Necessary and sufficient conditions for the well r²/(1 + r)⁸ to bind

In the continuum in three dimensions, H = −∇² − g v(r) (ħ = 1, mass ½), with v(r) = r²/(1 + r)⁸. For angular momenta ℓ = 0, 1, 2, 3, 6, 7 and 12, bound the coupling at which the first bound state appears.

Bounds and their coefficients are rounded outwards (lower bounds down, sufficient couplings up). The table of lower bounds and the errors come from the printed numbers.

With t = ln r and λ = ℓ + ½, a sector binds exactly when some w(t), which stands for √r times the radial function, has ∫(w′² + λ²w²) dt < g∫q w² dt, where q = r²v. Hölder's inequality and the sharp Sobolev inequality on the line then require g^p I(p) ≥ C(2λ)^(2p−1), with I(p) = ∫q^p dt and C = p^p Γ(p)²/((p − 1)^(p−1) Γ(2p)) (Glaser–Martin–Grosse–Thirring). p = 1 is Bargmann's condition. Below, y = 1 + r.

I(1) = ∫₁^∞ [1/y⁵ − 3/y⁶ + 3/y⁷ − 1/y⁸] dy = 1/4 − 3/5 + 1/2 − 1/7 = 1/140 ≈ 0.00714286, so g ≥ 280λ
I(5/4) = ∫ r⁴/(1 + r)¹⁰ dr = 1/630 ≈ 0.00158730, so g ≥ 447.54λ^(6/5)
I(3/2) = ∫ r⁵/(1 + r)¹² dr = 1/2772 ≈ 0.000360750, so g ≥ 503.93λ^(4/3)
I(2) = ∫₁^∞ [1/y⁹ − 7/y¹⁰ + 21/y¹¹ − 35/y¹² + 35/y¹³ − 21/y¹⁴ + 7/y¹⁵ − 1/y¹⁶] dy = 1/8 − 7/9 + 21/10 − 35/11 + 35/12 − 21/13 + 1/2 − 1/15 = 1/51480 ≈ 0.0000194250, so g ≥ 523.98λ^(3/2)
I(3) = ∫₁^∞ [1/y¹³ − 11/y¹⁴ + 55/y¹⁵ − 165/y¹⁶ + 330/y¹⁷ − 462/y¹⁸ + 462/y¹⁹ − 330/y²⁰ + 165/y²¹ − 55/y²² + 11/y²³ − 1/y²⁴] dy = 1/12 − 11/13 + 55/14 − 11 + 165/8 − 462/17 + 77/3 − 330/19 + 33/4 − 55/21 + 1/2 − 1/23 = 1/16224936 ≈ 6.16335×10⁻⁸, so g ≥ 488.84λ^(5/3)
I(4) = 1/4808643120 ≈ 2.07959×10⁻¹⁰, so g ≥ 451.85λ^(7/4)
I(6) = 1/386971244197200 ≈ 2.58417×10⁻¹⁵, so g ≥ 402.75λ^(11/6)
p → ∞ is Hardy's bound. q peaks at r ≈ 1.00, where dq/dr = −4r³(r − 1)/(1 + r)⁹ vanishes, and q ≤ 0.00390625 gives g ≥ 256λ².

The resulting lower bounds on g are:
ℓ | p = 1 | 5/4 | 3/2 | 2 | 3 | 4 | 6 | ∞
0 | 140 | 194.8 | 199.98 | 185 | 153 | 134 | 113 | 64.0
1 | 420 | 728 | 865 | 962 | 960 | 918 | 846 | 576
2 | 700 | 1343 | 1709 | 2071 | 2251.1 | 2245 | 2160 | 1600
3 | 980 | 2012 | 2677 | 3430 | 3944 | 4046.8 | 4003 | 3136
6 | 1820 | 4229 | 6113 | 8683 | 11066 | 11956 | 12455 | 10816
7 | 2100 | 5022 | 7398 | 10762 | 14047 | 15358 | 16192 | 14400
12 | 3500 | 9270 | 14618 | 23156 | 32911 | 37548 | 41308 | 40000

Martin's s-wave condition is g² ∫v dr ∫r²v dr ≥ 1. Here ∫v dr = 1/5 − 1/3 + 1/7 = 1/105 ≈ 0.00952381 and ∫r²v dr = 1/3 − 1 + 6/5 − 2/3 + 1/7 = 1/105 ≈ 0.00952381, so g ≥ 104.

Any trial w gives a sufficient coupling, the left side's integral over the right's. Calogero's has a kink at r = R, and the Sobolev optimizers are smooth.
ℓ = 0: √min(r/R, R/r) with R = 1 gives 1/0.0043155, or 232. √sech(ln r) gives (3π/8)/0.00587335, or 200.59.
ℓ = 1: min(r/R, R/r)^(3/2) with R = 1 gives 3/0.0022321, or 1345. sech(3 ln(r)/2) gives 4/0.00406414, or 984.3.
ℓ = 2: min(r/R, R/r)^(5/2) with R = 1 gives 5/0.0014606, or 3424. sech²(5 ln(r)/4) gives 8/0.00353435, or 2263.5.
ℓ = 3: min(r/R, R/r)^(7/2) with R = 0.99 gives 7/0.0010754, or 6510. sech³(7 ln(r)/6) gives (64/5)/0.00315626, or 4055.5.
ℓ = 6: min(r/R, R/r)^(13/2) with R = 1 gives 13/0.00059411, or 21882. sech⁸(13 ln(r)/16) gives (32768/935)/0.00279532, or 12538.
ℓ = 7: min(r/R, R/r)^(15/2) with R = 1 gives 15/0.00051633, or 29052. sech⁸(15 ln(r)/16) gives (98304/2431)/0.00247360, or 16347.8.
ℓ = 12: min(r/R, R/r)^(25/2) with R = 1 gives 25/0.00031151, or 80255. sech⁸(25 ln(r)/16) gives (163840/2431)/0.00154981, or 43487.

A validated node count gives the true thresholds, and relative errors are measured from the middle of its interval. The table has them for the better upper bound and for the best finite p above. Its last columns share out the latter's loss, unless that is negligible, between the two inequalities, in the true state (uncertified).
ℓ | between | upper bound's error | p | its error | Hölder's share | Sobolev's
0 | 200.434 and 200.435 | 0.078% | 3/2 | 0.23% | 78% | 22%
1 | 975.36 and 975.37 | 0.92% | 2 | 1.4% | 57% | 43%
2 | 2258.15 and 2258.16 | 0.24% | 3 | 0.31% | 55% | 45%
3 | 4051.60 and 4051.61 | 0.096% | 4 | 0.12% | 55% | 45%
6 | 12501.4 and 12501.5 | 0.29% | 6 | 0.37% | 52% | 48%
7 | 16341.81 and 16341.82 | 0.037% | 6 | 0.92% | 52% | 48%
12 | 43222.6 and 43222.7 | 0.61% | 6 | 4.4% | 52% | 48%